Two-electron density-matrix bounds for nitrous oxide (N₂O), (12e, 10o)

The model geometry is linear, with these bond lengths in Å: N1–N2 1.13; N2–O 1.17. H is the Coulomb Hamiltonian of 12 electrons in the 10 natural orbitals of a ¹A₁ CASSCF/def2-SVP solution, with 5 inner orbitals (5 a₁) kept full. This finite model is defined by its integrals in double precision, and its lower bounds say nothing about the continuum.

Orbitals (C2v labels; main atomic weights):
1 (a₁): σ(N1–N2, N2–O); N2 2s 42%, N1 2p 39%
2 (b₁), 3 (b₂): π(N2–O); O 2p 53%, N2 2p 42%
4 (a₁): σ(N1–N2, N2–O); O 2p 45%, N2 2p 38%
5 (b₁), 6 (b₂): mixed π; N1 2p 53%, O 2p 30%
7 (b₁), 8 (b₂): π*(N1–N2, N2–O); N2 2p 42%, N1 2p 41%
9 (a₁): σ*(N1–N2, N2–O); N2 2s 44%, O 2p 27%
10 (a₁): σ*(N1–N2, N2–O); N2 2p 36%, N1 2p 24%, N1 2s 15%

The determinant Φ with occupations |2222220000⟩ lies at −183.5213 hartree. E is H's lowest singlet eigenvalue, in millihartree (mEh) from there, and −E will be called the correlation energy. How closely does each positivity condition bound E, and what does it forbid?

Energy bounds are rounded outwards (lower ones down, upper ones up). The gaps and percentages that follow come from the printed numbers, and are rounded down where marked ≥.

⟨H⟩ is linear in the one- and two-electron density matrices (the moments), so its minimum under conditions that every state obeys is a lower bound, here certified in interval arithmetic. The minimizing moments are called the optimum. With annihilators a, occupations n = a†a and their total N, ⟨B†B⟩ ≥ 0 for any linear combination B of monomials aa (D), a†a† (Q) or a†a (G). For aaa (T1) or a†aa (T2), the three-electron terms cancel in ⟨B†B + BB†⟩ ≥ 0. The moments are spin-invariant, and obey the sum rules ⟨X(N − 12)⟩ = ⟨XS_z⟩ = 0 for X = 1 or a†a. So the 12 electrons form 21 singlet and 45 triplet pairs, and the 8 holes 10 and 18. The 755 distinct moments fill blocks of these sizes.
operators | A₁ | A₂ | B₁ | B₂
D, Q, spin 0 | 22 | 9 | 12 | 12
D, Q, spin 1 | 12 | 9 | 12 | 12
G, spin 0 | 34 | 18 | 24 | 24
G, spin 1 | 34 | 18 | 24 | 24
T1, spin 1/2 | 92 | 72 | 83 | 83
T1, spin 3/2 | 28 | 36 | 28 | 28
T2, spin 1/2 | 280 | 216 | 252 | 252
T2, spin 3/2 | 120 | 108 | 111 | 111

H couples Φ by V = 262 mEh to a function with occupations |2222111100⟩ that lies Δ = 1153 above it, so those two alone reach about Δ/2 − √(V² + Δ²/4) = −57. Full CI (3,588 ¹A₁ functions) gives a state Ψ with the leading weights |2222220000⟩ 0.895, |2222111100⟩ 0.022, |2222022000⟩ 0.014, |2222200200⟩ 0.014, |2112221100⟩ 0.0053, |2221121010⟩ 0.0030 and occupations 1.983, 1.977, 1.977, 1.971, 1.935, 1.935, 0.087, 0.087, 0.033, 0.015. Ψ proves E ≤ −216.749 and is numerically exact, so a lower bound's gap to that is its own slack. Among cheaper upper bounds, CISD (97 functions) gives −192, CISDT (473 functions) gives −202.3 and CISDTQ (1,435 functions) gives −215.49.

In the ladder, Pauli caps each spin orbital at one electron. An eigenvalue is the least value of a condition's mean square over B with coefficients of norm 1, and the last column has those below −10⁻⁵ of the next two conditions, at each optimum.
conditions | E ≥ | gap | gap over −E | seconds | eigenvalues
D | −15862 | 15645.251 | 7218% | 0.4 | Q −5.0, G −30
D+Pauli | −11214 | 10997.251 | 5074% | 0.4 | Q −1.0, G −10
DQ | −1401 | 1184.251 | 546% | 0.3 | G −1.4, T1 −0.38
DG | −270.2 | 53.451 | 25% | 0.5 | Q −0.076, T1 −0.070
DQG | −241.1 | 24.351 | 11% | 0.6 | T1 −0.0065, T2 −0.0087
DQG+T1 | −232.61 | 15.861 | 7.3% | 1.5 | T2 −0.0071
DQG+T2 | −218.534 | 1.785 | 0.82% | 11 | –
DQG+T1+T2 | −218.534 | 1.785 | 0.82% | 13 | –

D alone lets orbital 4 [σ(N1–N2, N2–O)] hold 5.27 electrons, and Pauli closes 30% of the D gap.

The D+Pauli optimum violates Q, for example on orbital 5 [mixed π]. For B = a†₅↑a†₅↓, B†B = (1−n₅↑)(1−n₅↓) = 1 − n₅↑ − n₅↓ + n₅↑n₅↓ has the mean 0.016 in Ψ, but −0.915 in that optimum. In all, Q closes 89% of the D+Pauli gap. Imposing this inequality alone gains next to nothing.

The DQ optimum violates G, for example on orbitals 7, 8 [π*(N1–N2, N2–O)]. For B = a†₇↑a₈↑, B†B = (1−n₇↑)n₈↑ = n₈↑ − n₇↑n₈↑ has the mean 0.035 in Ψ, but −0.155 in that optimum. In all, G closes 98% of the DQ gap. Imposing this inequality alone gives E ≥ −1393, or 0.7% of the gain from G. All of G on these 2 orbitals gives E ≥ −1392, or 0.8% of that gain.

The DG optimum violates Q, for example on orbitals 2 [π(N2–O)], 5 [mixed π] and 7 [π*(N1–N2, N2–O)]. Take B₁ = a†₇↑a†₇↓, B₂ = a†₅↑a†₅↓ and B₃ = a†₂↑a†₂↓.
rounded mean of | Ψ | DG
B₁†B₁ = (1−n₇↑)(1−n₇↓) = 1 − n₇↑ − n₇↓ + n₇↑n₇↓ | 0.934 | 0.930
B₂†B₂ = (1−n₅↑)(1−n₅↓) = 1 − n₅↑ − n₅↓ + n₅↑n₅↓ | 0.016 | 0.022
B₃†B₃ = (1−n₂↑)(1−n₂↓) = 1 − n₂↑ − n₂↓ + n₂↑n₂↓ | 0.004 | 0.006
B₁†B₂ = a₇↓a₇↑a†₅↑a†₅↓ = a†₅↑a†₅↓a₇↓a₇↑ | −0.119 | −0.156
B₁†B₃ = a₇↓a₇↑a†₂↑a†₂↓ = a†₂↑a†₂↓a₇↓a₇↑ | −0.053 | −0.099
B₂†B₃ = a₅↓a₅↑a†₂↑a†₂↓ = a†₂↑a†₂↓a₅↓a₅↑ | 0.007 | −0.009
For B = B₁ + 3B₂ + 3B₃, the last column gives ⟨B†B⟩ = 0.930 + 9×0.022 + 9×0.006 − 6×0.156 − 6×0.099 − 18×0.009 = −0.510, against 0.208 in Ψ. In all, Q closes 54% of the DG gap. Imposing this 3×3 block alone gives E ≥ −269.6, or 2.1% of the gain from Q. All of Q on these 3 orbitals gives E ≥ −269.0, or 4.1% of that gain.

The DQG optimum violates T1, for example on orbitals 1, 4 [σ(N1–N2, N2–O)] and 10 [σ*(N1–N2, N2–O)]. For B = a₁₀↑a₄↑a₁↑ (braces are anticommutators), {B†, B} = n₁↑n₄↑n₁₀↑ + (1−n₁↑)(1−n₄↑)(1−n₁₀↑) = 1 − n₁↑ − n₄↑ − n₁₀↑ + n₁↑n₄↑ + n₁↑n₁₀↑ + n₄↑n₁₀↑ has the mean 0.0005 in Ψ, but −0.0013 in that optimum. In all, T1 closes 35% of the DQG gap. Imposing this inequality alone gains next to nothing. All of T1 on these 3 orbitals gains next to nothing.

The DQG optimum violates T2, for example on orbitals 1, 4 [σ(N1–N2, N2–O)] and 9, 10 [σ*(N1–N2, N2–O)]. Take B₁ = a†₄↓a₁₀↑a₉↑, B₂ = a†₉↓a₁₀↑a₁↑ and B₃ = a†₉↓a₁₀↑a₄↑.
rounded mean of | Ψ | DQG
{B₁†, B₁} = (1−n₄↓)n₉↑n₁₀↑ + n₄↓(1−n₉↑)(1−n₁₀↑) = n₄↓ − n₄↓n₉↑ − n₄↓n₁₀↑ + n₉↑n₁₀↑ | 0.9668 | 0.9688
{B₂†, B₂} = n₁↑(1−n₉↓)n₁₀↑ + (1−n₁↑)n₉↓(1−n₁₀↑) | 0.0057 | 0.0046
{B₃†, B₃} = n₄↑(1−n₉↓)n₁₀↑ + (1−n₄↑)n₉↓(1−n₁₀↑) | 0.0051 | 0.0035
{B₁†, B₂} = −[n₁₀↑ + (1−n₁₀↑)]a†₉↑a†₉↓a₄↓a₁↑ = −a†₉↑a†₉↓a₄↓a₁↑ | 0.0112 | 0.0011
{B₁†, B₃} = −[n₁₀↑ + (1−n₁₀↑)]a†₉↑a†₉↓a₄↓a₄↑ = −a†₉↑a†₉↓a₄↓a₄↑ | 0.0481 | 0.0598
{B₂†, B₃} = [(1−n₉↓)n₁₀↑ − n₉↓(1−n₁₀↑)]a†₁↑a₄↑ = −(n₉↓ − n₁₀↑)a†₁↑a₄↑ | 0.0030 | 0.0037
For B = B₁ + 6B₂ − 11B₃, the last column gives ⟨B†B + BB†⟩ = 0.9688 + 36×0.0046 + 121×0.0035 + 12×0.0011 − 22×0.0598 − 132×0.0037 = −0.2329, against 0.4693 in Ψ. In all, T2 closes 93% of the DQG gap. Imposing this 3×3 block alone gives E ≥ −240.9, or 0.9% of the gain from T2. All of T2 on these 4 orbitals gives E ≥ −239.5, or 7.1% of that gain.

The DQG+T1 optimum violates T2, for example on orbitals 2 [π(N2–O)], 5 [mixed π], 7, 8 [π*(N1–N2, N2–O)] and 9 [σ*(N1–N2, N2–O)]. Take B₁ = a†₈↓a₈↑a₇↑, B₂ = a†₉↓a₉↑a₇↑, B₃ = a†₅↓a₇↑a₅↑ and B₄ = a†₂↓a₇↑a₂↑.
rounded mean of | Ψ | DQG+T1
{B₁†, B₁} = n₇↑n₈↑(1−n₈↓) + (1−n₇↑)(1−n₈↑)n₈↓ = n₈↓ + n₇↑n₈↑ − n₇↑n₈↓ − n₈↑n₈↓ | 0.01794 | 0.01418
{B₂†, B₂} = n₇↑n₉↑(1−n₉↓) + (1−n₇↑)(1−n₉↑)n₉↓ | 0.00988 | 0.00664
{B₃†, B₃} = n₅↑(1−n₅↓)n₇↑ + (1−n₅↑)n₅↓(1−n₇↑) | 0.00227 | 0.00274
{B₄†, B₄} = n₂↑(1−n₂↓)n₇↑ + (1−n₂↑)n₂↓(1−n₇↑) | 0.00172 | 0.00184
{B₁†, B₂} = [n₇↑ + (1−n₇↑)]a†₈↑a†₉↓a₉↑a₈↓ = a†₈↑a†₉↓a₉↑a₈↓ | −0.00205 | −0.00329
{B₁†, B₃} = −[n₇↑ + (1−n₇↑)]a†₅↓a†₈↑a₈↓a₅↑ = −a†₅↓a†₈↑a₈↓a₅↑ | −0.00263 | −0.00469
{B₁†, B₄} = −[n₇↑ + (1−n₇↑)]a†₂↓a†₈↑a₈↓a₂↑ = −a†₂↓a†₈↑a₈↓a₂↑ | −0.00054 | −0.00178
{B₂†, B₃} = −[n₇↑ + (1−n₇↑)]a†₅↓a†₉↑a₉↓a₅↑ = −a†₅↓a†₉↑a₉↓a₅↑ | −0.00026 | −0.00102
{B₂†, B₄} = −[n₇↑ + (1−n₇↑)]a†₂↓a†₉↑a₉↓a₂↑ = −a†₂↓a†₉↑a₉↓a₂↑ | −0.00077 | −0.00166
{B₃†, B₄} = [n₇↑ + (1−n₇↑)]a†₂↓a†₅↑a₅↓a₂↑ = a†₂↓a†₅↑a₅↓a₂↑ | −0.00073 | −0.00001
For B = B₁ + B₂ + 2B₃ + 2B₄, the last column gives ⟨B†B + BB†⟩ = 0.01418 + 0.00664 + 4×0.00274 + 4×0.00184 − 2×0.00329 − 4×0.00469 − 4×0.00178 − 4×0.00102 − 4×0.00166 − 8×0.00001 = −0.00412, against 0.01704 in Ψ. In all, T2 closes 89% of the DQG+T1 gap. Imposing this 4×4 block alone gains next to nothing. All of T2 on these 5 orbitals gains next to nothing.

The optima's moments, here and above, are uncertified. In this selection, n with no arrow counts both spins, and S is an orbital's spin.
rounded mean of | Ψ | DQG+T1+T2 | DQG+T1 | DQG | DQ
n₁ | 1.983 | 1.983 | 1.980 | 1.978 | 1.818
n₂, n₃ | 1.977 | 1.976 | 1.971 | 1.971 | 1.710
n₄ | 1.971 | 1.970 | 1.970 | 1.968 | 1.694
n₅, n₆ | 1.935 | 1.933 | 1.925 | 1.923 | 1.570
n₇, n₈ | 0.087 | 0.090 | 0.099 | 0.103 | 0.486
n₉ | 0.033 | 0.034 | 0.041 | 0.040 | 0.704
n₁₀ | 0.015 | 0.015 | 0.017 | 0.019 | 0.253
a†₇↑a†₇↓a₅↓a₅↑ | −0.119 | −0.120 | −0.132 | −0.138 | −0.383
a†₇↑a†₇↓a₂↓a₂↑ | −0.053 | −0.053 | −0.065 | −0.059 | −0.183
a†₉↑a†₉↓a₄↓a₄↑ | −0.048 | −0.049 | −0.059 | −0.060 | −0.204
S₅·S₇ | −0.021 | −0.020 | −0.020 | −0.019 | −0.005
S₄·S₉ | −0.009 | −0.009 | −0.009 | −0.009 | −0.007

So −218.534 ≤ E ≤ −216.749. CISD provably holds at least 192/241.1 ≥ 79.6% of the correlation energy by DQG, and 192/218.534 ≥ 87.8% by DQG+T1+T2.